Borromean windows of AAAAB and its parts, in barrier-ringed wells

Particles move in the three-dimensional continuum at zero total momentum, with H = Σkᵢpᵢ² + gΣxᵢⱼ v(rᵢⱼ), p = −i∇ and v(r) = −exp(−r²) + 0.1 exp(−(r/2)²). Here k = ħ²/2m is 1 for A and 1/3 for B, and x is 1.2 for AA and 1 for AB. Like particles are bosons. For AAA, AAB, AAAA, AAAB and AAAAB, numbered as written, bound the critical g above which H has negative spectrum. Which can be bound while none of their parts is?

Bounds are rounded outwards (lower ones down, upper ones up), which can only narrow a proved window. The table's ratios come from the printed bounds, and are also rounded outwards.

Counting nodes at zero energy shows that p² + gv first binds at g₀ ∈ [3.879, 3.8791]. So a pair binds at g₀(kᵢ + kⱼ)/x, which is in [6.465, 6.466] for AA and [5.172, 5.173] for AB.
If the kinetic energy T is at least Σaᵢⱼpᵢⱼ², with each pᵢⱼ conjugate to rᵢⱼ, then H ≥ 0 for g ≤ g₀ min(a/x). The naive shares (kᵢ + kⱼ)/(number of bodies − 1) drop each pair's overall motion, and Hall and Post's (kᵢ + kⱼ)(mᵢ + mⱼ)/Σm do not. Better still, take a simplex with squared edges Dᵢⱼ, put (Dⱼₗ − Dᵢₗ)/2Dᵢⱼ of each spectator's pₗ into pᵢⱼ, match T whenever pᵢ = −pⱼ and the rest vanish, and tune D until a is nearly proportional to x. Shares and their equations are exact rationals, used unrounded, and decimals of a/x are rounded down. In the other direction, a trial state has negative energy above g = ⟨T⟩/⟨−Σxv⟩.

AAA. For AA, the naive a/x = 5/6 gives 3.232, and Hall and Post's 10/9 gives 4.310. A Gaussian with ⟨r²⟩ ≈ 1.99 has ⟨T⟩ ≤ 4.523 and ⟨Σxv⟩ ≤ −0.7800, so its energy is negative from g = 5.799.

AAB. For AA and AB, the naive a/x = (5/6, 2/3) gives 2.586, and Hall and Post's (2/3, 16/15) gives 2.586. Edges D₁₂ = 31 and D₁₃ = 23 give p₁₂ = (p₁ − p₂)/2 and p₁₃ = (p₁ − p₃)/2 − (4/23)p₂. Matching needs
a₁₂ + 0.9083 a₁₃ ≈ 2
(1/4) a₁₂ + 1.1063 a₁₃ ≈ 1.333
so T ≈ 1.139 p₁₂² + 0.9478 (p₁₃² + p₂₃²). Now a/x ≥ (0.9492, 0.9477), and nothing binds up to 3.676. A Gaussian with ⟨r²⟩ ≈ (2.38, 1.83) has ⟨T⟩ ≤ 3.406 and ⟨Σxv⟩ ≤ −0.6855, so its energy is negative from g = 4.969.

AAAA. For AA, the naive a/x = 5/9 gives 2.155, and Hall and Post's 5/6 gives 3.232. A Gaussian with ⟨r²⟩ ≈ 1.99 has ⟨T⟩ ≤ 6.784 and ⟨Σxv⟩ ≤ −1.560, so its energy is negative from g = 4.349.

AAAB. For AA and AB, the naive a/x = (5/9, 4/9) gives 1.724, and Hall and Post's (5/9, 8/9) gives 2.155. Edges D₁₂ = 23 and D₁₄ = 17 give p₁₂ = (p₁ − p₂)/2 and p₁₄ = (p₁ − p₄)/2 − (3/17)(p₂ + p₃). Matching needs
(3/2) a₁₂ + (529/578) a₁₄ = 2
(1/2) a₁₂ + (699/578) a₁₄ = 4/3
so T = (1039/1176) (p₁₂² + p₁₃² + p₂₃²) + (289/392) (p₁₄² + p₂₄² + p₃₄²). Now a/x ≥ (0.7362, 0.7372), and nothing binds up to 2.855. A Gaussian with ⟨r²⟩ ≈ (2.28, 1.75) has ⟨T⟩ ≤ 5.455 and ⟨Σxv⟩ ≤ −1.412, so its energy is negative from g = 3.864.

AAAAB. For AA and AB, the naive a/x = (5/12, 1/3) gives 1.293, and Hall and Post's (10/21, 16/21) gives 1.847. Edges D₁₂ = 38 and D₁₅ = 28 give p₁₂ = (p₁ − p₂)/2 and p₁₅ = (p₁ − p₅)/2 − (5/28)(p₂ + p₃ + p₄). Matching needs
2 a₁₂ + 0.9209 a₁₅ ≈ 2
(3/4) a₁₂ + 1.3099 a₁₅ ≈ 1.333
so T ≈ 0.7215 (p₁₂² + p₁₃² + p₁₄² + p₂₃² + p₂₄² + p₃₄²) + 0.6047 (p₁₅² + p₂₅² + p₃₅² + p₄₅²). Now a/x ≥ (0.6012, 0.6047), and nothing binds up to 2.332. A Gaussian with ⟨r²⟩ ≈ (2.22, 1.71) has ⟨T⟩ ≤ 7.577 and ⟨Σxv⟩ ≤ −2.397, so its energy is negative from g = 3.162.

Sums of correlated Gaussians (their number and time in brackets) give upper bounds. The last column is the critical g relative to the g at which one of the cluster's pairs first binds, so it is at most 1.
cluster | critical g ≥ | ≤, small basis | ≤, large basis | ratio
AAA | 4.310 | 5.016 (8, 0.2 s) | 5.014 (32, 2.9 s) | [0.666, 0.776]
AAB | 3.676 | 4.287 (8, 0.2 s) | 4.279 (32, 1.3 s) | [0.710, 0.828]
AAAA | 3.232 | 3.931 (6, 0.9 s) | 3.930 (28, 16 s) | [0.499, 0.608]
AAAB | 2.855 | 3.487 (6, 0.2 s) | 3.478 (28, 3.0 s) | [0.551, 0.673]
AAAAB | 2.332 | 2.909 (6, 1.2 s) | 2.906 (28, 34 s) | [0.450, 0.562]
AAA is bound with no bound part for 5.014 < g ≤ 6.465. AAB is bound with no bound part for 4.279 < g ≤ 5.172. AAAA is bound with no bound part for 3.930 < g ≤ 4.310. AAAB is bound with no bound part for 3.478 < g ≤ 3.676. AAAAB has negative spectrum before any pair does, but AAAB is only excluded up to 2.855, so which of them binds first is undecided.